Be³⁺ in a harmonic wire, m = 1, odd in z: a two-sided bound from Temple's inequality, and the terms that raise the lower bound

An electron moves at distance r from a charge 4 fixed at the origin, and at distance ρ from the z axis. A harmonic trap centred on the origin has frequency 0 along z and 10 across. E is the lowest level with angular momentum 1 about the z axis that is odd in z. In atomic units
  H = −∇²/2 + V, with V = 50ρ² − 4/r.
The task is to bound E from both sides, without a basis set. Proved bounds are rounded outwards at each step, starting from unrounded values. The window and the final percentages come from the printed energies, and a number after “at most” is rounded up.

The configurations are 0 ≤ ρ ≤ r. The lowest state is unique and has no nodes beyond those that its symmetry forces, so it is χ times a function of r and ρ, where χ = (x + iy)z. As ∇²χ = 0, ∇²(χf) = χΔf, where Δf = ∇²f + 2∇χ·∇f/χ. Then
  |∇r|² = 1, |∇ρ|² = 1, ∇r·∇ρ = ρ/r, Δr = 6/r, Δρ = 3/ρ.

Let E₁ be the next level among states of this form, or the start of their continuum if there is none. On these states (H − E)(H − E₁) ≥ 0, as no level lies between. For a trial state with mean ⟨H⟩ < E₁ and variance σ² = ⟨H²⟩ − ⟨H⟩², that gives
  ⟨H⟩ − σ²/(E₁ − ⟨H⟩) ≤ E ≤ ⟨H⟩ (Temple's inequality).
E₁ may be replaced by a proved lower bound that is still above ⟨H⟩, but not by a variational estimate, which is too high. So first bound E₁ from below.

Share the kinetic energy between K = −κ∇²/2 − 4/r and L = −η²∇²/2 + 50ρ², with κ + η² = 1.
Take K first. This is hydrogen-like, with levels −8/(κn²), and among all states with this symmetry there is one with n = 3 below those with n = 4. So its two lowest levels are at least K₀ = −8/(9κ) and K₁ = −1/(2κ).
Now take L. This is an oscillator with frequencies 10η across the axis and 0 along it. Motion along the axis is free, so the spectrum is continuous from its lowest point. So its two lowest levels are at least L₀ = 20η and L₁ = 20η.
By Weyl's inequality, E₁ is at least K₁ + L₀ and at least K₀ + L₁. Scan η from 0 to 0.95 in steps of 0.05. Some of the results, including the best, are:
  η | K₁ + L₀ | K₀ + L₁
  0 | −0.50 | −0.89
  0.3 | 5.45 | 5.02
  0.6 | 11.21 | 10.61
  0.9 | 15.36 | 13.32
The best is η = 0.9, which proves E₁ ≥ 15.36.

Another way is to use 1/r ≤ 1/|z|. The motions along and across the axis then separate. Along it, an odd state vanishes at z = 0, so it obeys the radial equation of a hydrogen-like s state, whose two lowest levels are −8 and −2. Across it, there is an oscillator of frequency 10, whose two lowest levels with this angular momentum are 20 and 40. Exciting one or the other gives at least 18.00 or 32.00, which proves E₁ ≥ 18.00.

The better of these is E₁ ≥ 18. Now take ψ = χP exp(−S). For any function g,
  H(χg exp(−S)) = χ(Wg + ∇S·∇g − Δg/2) exp(−S), with W = V + ΔS/2 − |∇S|²/2.
The variance is the mean square of Hψ/ψ − ⟨H⟩, the deviation of the local energy. Each round shows how much of it lies in a few regions, but chooses its term by scanning a fixed list of 18 terms for P and 3 for S, with S limited to three terms in all. A constant in a denominator is tried at two values, and the better is used. Terms are ranked by the lower bound that they give, or by ⟨H⟩ if they give none. The best term, one of the next four, the one with the lowest ⟨H⟩ and a few drawn at random are shortlisted and optimized more thoroughly, and the best of them is kept. A large variational calculation, which is no part of the proof, is done first to set the regions and the constants, to measure gains and to judge when to stop.
The tables below are only computed. Those of the shortlists use unrounded values, and leave out near-ties with the best. For each state that is kept, P is optimized again after S is rounded, and ⟨H⟩ and σ² are enclosed by quadrature with rigorous error bounds.

Start with S = 5.7r and P = 1. The local energy is
  W = 13.1/r − 16.245 + 50ρ²,
so its mean and variance follow from those of its terms, which are shown rounded:
  term | mean | covariances with the terms so far
  1/r | 1.9000000 | 0.7220
  ρ² | 0.2462296 | −0.1170, 0.05305
Then ⟨H⟩ ≈ 20.956 and σ² ≤ 104. As ⟨H⟩ is above 18, this gives no lower bound yet.

Round 1. Of four regions, which may overlap, those with the most variance are:
  region | probability | share of σ² | mean deviation there
  r < 0.5 | 35% | 37% | 4
  ρ < 0.2 | 8% | 31% | 9
  ρ > 0.6 | 21% | 36% | 8
With S = αr, some shortlisted terms for P have these values of ∇S·∇g − Δg/2:
  g = ρ⁴: 4αρ⁴/r − 12ρ²
  g = ρ²/(0.5 + r): −4/(0.5 + r) + 2αρ²/(r(0.5 + r)) + 5ρ²/(r(0.5 + r)²) − αρ²/(0.5 + r)² − ρ²/(0.5 + r)³
  g = 1/(2 + r): 3/(r(2 + r)²) − α/(2 + r)² − 1/(2 + r)³
With all the parameters optimized again for each shortlisted term:
  term | its coefficient | ⟨H⟩ | σ² | lower bound
  ρ⁴ in P | −0.31 | 20.241 | 98.1 | none
  r² − ρ² in S | 0.0000048 | 20.956 | 103 | none
  ρ²/(0.5 + r) in P | −1.2 | 18.834 | 74.7 | none
  ρ² in S | 4.4 | 16.705 | 0.780 | 16.10
  1/(2 + r) in P | −2.1 | 19.915 | 58.9 | none
Keep ρ² in S. Rounded, S = 1.6r + 4.4ρ² and P = 1.
Then ⟨H⟩ ≈ 16.6921 and σ² ≤ 0.778. Temple's correction is at most 0.778/1.30 ≤ 0.599, which proves 16.093 ≤ E ≤ 16.693.

Round 2. Of four regions, which may overlap, those with the most variance are:
  region | probability | share of σ² | mean deviation there
  r < 0.5 | 6% | 9% | −0.2
  r > 1.5 | 20% | 32% | 0.9
  ρ > 0.6 | 11% | 37% | 0.1
With S = αr + βρ², some shortlisted terms for P have these values of ∇S·∇g − Δg/2:
  g = ρ²/r: −4/r + 4ρ²/r³ + αρ²/r² + 4βρ²/r − 2βρ⁴/r³
  g = r: −3/r + α + 2βρ²/r
  g = ρ⁴/r³: −12ρ²/r³ + 15ρ⁴/r⁵ + αρ⁴/r⁴ + 8βρ⁴/r³ − 6βρ⁶/r⁵
  g = 1/(0.5 + r²): 7/(0.5 + r²)² − 2αr/(0.5 + r²)² − 4βρ²/(0.5 + r²)² − 4r²/(0.5 + r²)³
  g = r²ρ²: −4r² − 11ρ² + 4αrρ² + 4βr²ρ² + 4βρ⁴
With all the parameters optimized again for each shortlisted term:
  term | its coefficient | ⟨H⟩ | σ² | lower bound
  ρ²/r in P | 0.48 | 16.6046 | 0.369 | 16.340
  ρ²/(0.5 + r²) in P | 0.76 | 16.5607 | 0.225 | 16.404
  r in P | 2.5 | 16.5190 | 0.312 | 16.308
  ρ⁴/r³ in P | 0.33 | 16.6348 | 0.502 | 16.267
  1/(0.5 + r²) in P | −0.31 | 16.5141 | 0.278 | 16.327
  r²ρ² in P | −0.084 | 16.6096 | 0.473 | 16.269
Keep ρ²/(0.5 + r²) in P, although 1/(0.5 + r²) in P gives a lower ⟨H⟩. Rounded, S = 1.8r + 4.6ρ² and P = 1 + 0.8ρ²/(0.5 + r²).
Then ⟨H⟩ ≈ 16.5536 and σ² ≤ 0.219. Temple's correction is at most 0.219/1.44 ≤ 0.153, which proves 16.400 ≤ E ≤ 16.554.

Round 3. Of four regions, which may overlap, those with the most variance are:
  region | probability | share of σ² | mean deviation there
  r > 1.5 | 13% | 38% | 0.71
  ρ < 0.2 | 7% | 13% | −0.38
  ρ > 0.6 | 11% | 44% | −0.07
With S = αr + βρ², some shortlisted terms for P have these values of ∇S·∇g − Δg/2:
  g = r² − ρ²: −3 + 2αr − 2αρ²/r
  g = r³: −12r + 3αr² + 6βrρ²
With all the parameters optimized again for each shortlisted term:
  term | its coefficient | ⟨H⟩ | σ² | lower bound
  r² − ρ² in P | −0.086 | 16.52717 | 0.162 | 16.4172
  1/(0.5 + r²) in P | −0.22 | 16.50701 | 0.0987 | 16.4409
  r² − ρ² in S | 0.39 | 16.50860 | 0.0481 | 16.4763
  r³ in P | −0.035 | 16.52596 | 0.148 | 16.4255
Keep r² − ρ² in S, although 1/(0.5 + r²) in P gives a lower ⟨H⟩. Rounded, S = 1.47r + 4.63ρ² + 0.4(r² − ρ²) and P = 1 + 0.48ρ²/(0.5 + r²).
Then ⟨H⟩ ≈ 16.51011 and σ² ≤ 0.0506. Temple's correction is at most 0.0506/1.48 ≤ 0.0342, which proves 16.4759 ≤ E ≤ 16.5102.

Round 4. Of four regions, which may overlap, those with the most variance are:
  region | probability | share of σ² | mean deviation there
  r > 1.5 | 4% | 43% | −0.53
  ρ < 0.2 | 7% | 10% | −0.16
  ρ > 0.6 | 11% | 25% | −0.08
With S = αr + βρ² + γ(r² − ρ²), some shortlisted terms for P have these values of ∇S·∇g − Δg/2:
  g = r² − ρ²: −3 + 2αr − 2αρ²/r + 4γr² − 4γρ²
  g = rρ²: −4r − 5ρ²/r + 3αρ² + 4βrρ² + 2βρ⁴/r + 2γrρ² − 2γρ⁴/r
  g = ρ²/r: −4/r + 4ρ²/r³ + αρ²/r² + 4βρ²/r − 2βρ⁴/r³ − 2γρ²/r + 2γρ⁴/r³
  g = ρ⁴/r: −12ρ²/r + 6ρ⁴/r³ + 3αρ⁴/r² + 8βρ⁴/r − 2βρ⁶/r³ − 2γρ⁴/r + 2γρ⁶/r³
  g = rρ⁴: −12rρ² − 7ρ⁴/r + 5αρ⁴ + 8βrρ⁴ + 2βρ⁶/r + 2γrρ⁴ − 2γρ⁶/r
With all the parameters optimized again for each shortlisted term:
  term | its coefficient | ⟨H⟩ | σ² | lower bound
  r² − ρ² in P | 0.15 | 16.50859 | 0.0421 | 16.4803
  rρ² in P | −0.15 | 16.50571 | 0.0295 | 16.4860
  ρ²/r in P | −0.066 | 16.50796 | 0.0465 | 16.4768
  ρ⁴/r in P | 0.30 | 16.50395 | 0.0188 | 16.4914
  rρ⁴ in P | no gain (meaning under about 1% of what is left to gain)
Keep ρ⁴/r in P. Rounded, S = 1.53r + 4.8ρ² + 0.32(r² − ρ²) and P = 1 + 0.63ρ²/(0.5 + r²) + 0.3ρ⁴/r.
Then ⟨H⟩ ≈ 16.50381 and σ² ≤ 0.0188. Temple's correction is at most 0.0188/1.49 ≤ 0.0127, which proves 16.4911 ≤ E ≤ 16.5039.

Round 5. Of four regions, which may overlap, those with the most variance are:
  region | probability | share of σ² | mean deviation there
  r > 1.5 | 5% | 51% | −0.27
  ρ < 0.2 | 7% | 12% | −0.01
  ρ > 0.6 | 11% | 37% | 0.01
With S = αr + βρ² + γ(r² − ρ²), some shortlisted terms for P have these values of ∇S·∇g − Δg/2:
  g = ρ⁶/r⁵: −24ρ⁴/r⁵ + 30ρ⁶/r⁷ + αρ⁶/r⁶ + 12βρ⁶/r⁵ − 10βρ⁸/r⁷ − 10γρ⁶/r⁵ + 10γρ⁸/r⁷
  g = ρ²: −4 + 2αρ²/r + 4βρ²
With all the parameters optimized again for each shortlisted term:
  term | its coefficient | ⟨H⟩ | σ² | lower bound
  ρ²/r in P | −0.056 | 16.50365 | 0.0179 | 16.4917
  ρ²/(2 + r²) in P | 0.78 | 16.50382 | 0.0161 | 16.4930
  rρ⁴ in P | −0.091 | 16.50321 | 0.0113 | 16.4956
  ρ⁶/r⁵ in P | 0.012 | 16.50399 | 0.0186 | 16.4915
  ρ² in P | −0.56 | 16.50289 | 0.00970 | 16.4964
Keep ρ² in P. Rounded, S = 1.56r + 4.2ρ² + 0.3(r² − ρ²) and P = 1 + 0.6ρ²/(0.5 + r²) + 0.13ρ⁴/r − 0.54ρ².
Then ⟨H⟩ ≈ 16.502962 and σ² ≤ 0.00993. Temple's correction is at most 0.00993/1.49 ≤ 0.00667, which proves 16.49629 ≤ E ≤ 16.50297.

Round 6. Of four regions, which may overlap, those with the most variance are:
  region | probability | share of σ² | mean deviation there
  r < 0.5 | 10% | 23% | −0.02
  r > 1.5 | 5% | 57% | −0.25
  ρ < 0.2 | 7% | 27% | −0.02
With S = αr + βρ² + γ(r² − ρ²), some shortlisted terms for P have these values of ∇S·∇g − Δg/2:
  g = 1/(2 + r²): 7/(2 + r²)² − 2αr/(2 + r²)² − 4βρ²/(2 + r²)² − 4γr²/(2 + r²)² + 4γρ²/(2 + r²)² − 4r²/(2 + r²)³
  g = r²ρ²: −4r² − 11ρ² + 4αrρ² + 4βr²ρ² + 4βρ⁴ + 4γr²ρ² − 4γρ⁴
  g = ρ⁴/r³: −12ρ²/r³ + 15ρ⁴/r⁵ + αρ⁴/r⁴ + 8βρ⁴/r³ − 6βρ⁶/r⁵ − 6γρ⁴/r³ + 6γρ⁶/r⁵
With all the parameters optimized again for each shortlisted term:
  term | its coefficient | ⟨H⟩ | σ² | lower bound
  1/(2 + r²) in P | 1.5 | 16.501304 | 0.00367 | 16.49886
  rρ² in P | 0.053 | 16.502743 | 0.00915 | 16.49663
  ρ⁶/r⁵ in P | no gain
  r²ρ² in P | 0.013 | 16.502732 | 0.00914 | 16.49663
  rρ⁴ in P | 0.021 | 16.502855 | 0.00958 | 16.49645
  ρ⁴/r³ in P | no gain
Keep 1/(2 + r²) in P. Rounded, S = 1.45r + 4.2ρ² + 0.24(r² − ρ²) and P = 1 + 0.95ρ²/(0.5 + r²) + 0.19ρ⁴/r − 0.75ρ² + 1.5/(2 + r²).
Then ⟨H⟩ ≈ 16.501316 and σ² ≤ 0.00371. Temple's correction is at most 0.00371/1.49 ≤ 0.00249, which proves 16.49882 ≤ E ≤ 16.50132.

Round 7. Of four regions, which may overlap, those with the most variance are:
  region | probability | share of σ² | mean deviation there
  r > 1.5 | 6% | 55% | −0.11
  ρ < 0.2 | 7% | 13% | −0.005
  ρ > 0.6 | 11% | 58% | −0.02
With S = αr + βρ² + γ(r² − ρ²), some shortlisted terms for P have these values of ∇S·∇g − Δg/2:
  g = r²: −7 + 2αr + 4βρ² + 4γr² − 4γρ²
With all the parameters optimized again for each shortlisted term:
  term | its coefficient | ⟨H⟩ | σ² | lower bound
  ρ⁶/r⁵ in P | 0.029 | 16.501155 | 0.00287 | 16.49924
  ρ²/(2 + r²) in P | −1.2 | 16.501002 | 0.00247 | 16.49935
  r² in P | 0.078 | 16.500806 | 0.00137 | 16.49989
Keep r² in P. Rounded, S = 1.42r + 4.15ρ² + 0.27(r² − ρ²) and P = 1 + 1.12ρ²/(0.5 + r²) + 0.26ρ⁴/r − 1.05ρ² + 2.2/(2 + r²) + 0.077r².
Then ⟨H⟩ ≈ 16.5008337 and σ² ≤ 0.00145. Temple's correction is at most 0.00145/1.49 ≤ 9.74×10⁻⁴, which proves 16.499859 ≤ E ≤ 16.500834.
Only seven rounds were planned, so stop here.

The window is 9.8×10⁻⁴ wide, at most 2.8×10⁻⁴ of the binding energy below the continuum for this symmetry at 20. The large variational calculation gives E ≈ 16.500702 and E₁ ≤ 18.72 (computed). So 86% of the window lies below E, and a better bound on E₁ could cut Temple's correction by at most 33%.